Is there a gap in a qutrit chain with the moves 01 ↔ 10, 02 ↔ 11 and 12 ↔ 21?

Each site of an infinite chain has the states |0⟩, |1⟩, |2⟩, and H = Σhᵢ, where hᵢ acts on 2 consecutive sites as P₁ + P₂ + P₃ + (1/2)P₄, with orthogonal projectors on
P₁: |01⟩ − |10⟩
P₂: |02⟩ + |11⟩
P₃: |12⟩ − 3|21⟩
P₄: |20⟩
Bound Δ, the infimum of the positive spectrum over all finite defects and domain walls between zero-energy states.

Lower bounds on the levels εₘ are rounded down.

The moves conserve the count N(1) + 2N(2). Up to period 3, the repeating patterns on which no term acts are 0 and 2.

On 3 sites, h₁+h₂ splits the strings on which it acts into connected classes:
001 010 100: [[1,−1,0], [−1,2,−1], [0,−1,1]]/2, eigenvalues 0, 1/2, 3/2
002 011 020 101 110: [[1,1,0,0,0], [1,2,0,−1,0], [0,0,2,0,1], [0,−1,0,2,−1], [0,0,1,−1,2]]/2, characteristic polynomial 32x⁵ − 144x⁴ + 224x³ − 140x² + 30x − 1, eigenvalues 0.0405, 0.345, 0.858, 1.42, …
012 021 102 111: [[6,−3,−5,0], [−3,14,0,5], [−5,0,10,5], [0,5,5,10]]/10, characteristic polynomial 20x⁴ − 80x³ + 100x² − 40x + 1, eigenvalues 0.0268, 0.770, 1.23, 1.97
022 112 121 202 211: [[5,5,0,0,0], [5,6,−3,0,0], [0,−3,10,0,−3], [0,0,0,10,5], [0,0,−3,5,14]]/10, characteristic polynomial 800x⁵ − 3600x⁴ + 5728x³ − 3820x² + 902x − 1, eigenvalues 0.00111, 0.578, 0.862, 1.23, …
120 201 210: [[6,0,−3], [0,10,−5], [−3,−5,14]]/10, characteristic polynomial 10x³ − 30x² + 25x − 6, eigenvalues 0.430, 0.778, 1.79
122 212 221: [[1,−3,0], [−3,10,−3], [0,−3,9]]/10, eigenvalues 0, 7/10, 13/10
200 (and 1 more with this spectrum): 1/2

Lower bounds. Let εₘ be the least nonzero level of m consecutive terms with open ends. Terms more than 1 apart commute, so their products are ≥ 0, and ‖h‖ ≤ 1. Squaring the block and adding its translates, as Knabe did, then gives Δ ≥ (mεₘ − 1)/(m − 1), which no length below makes positive. A semidefinite program also looks for a γ for which H² − γH splits into positive m-term pieces and positive distant products, so Δ ≥ γ.
m | largest matrix | εₘ ≥ | in the class of | unknowns in the program | γ | seconds
2 | 5 | 0.00111 | 022 | 4 | fails (≈ −0.87) | 0.02
3 | 12 | 0.00112 | 0222 | 54 | none | 0.05
4 | 30 | 0.00112 | 02222 | 371 | none | 0.1
5 | 76 | 0.00112 | 022222 | – | not run | 0.05
6 | 196 | 0.00112 | 0222222 | – | not run | 0.2

Upper bounds. H maps a finite defect in such patterns only to other shapes and positions of it, and any positive level among these is at least Δ (z is the Bloch phase per step, tried at ±1). A search of hundreds of defects for low levels gave these examples:
- …222 000… cannot move. On it H = 1/2.
- …222 1 222… only hops, in steps of 1. On it 10H = 10 − 3z − 3z⁻¹. At z = 1 this is 2/5.
- …000 1 000… only hops, in steps of 1. On it 2H = 2 − z − z⁻¹. Its rank is 0 at z = 1 but 1 at z = −1. So a band rises continuously from zero, as about 0.50 times the squared change in wave number.

Hence Δ = 0, and no block of any length could give a positive bound.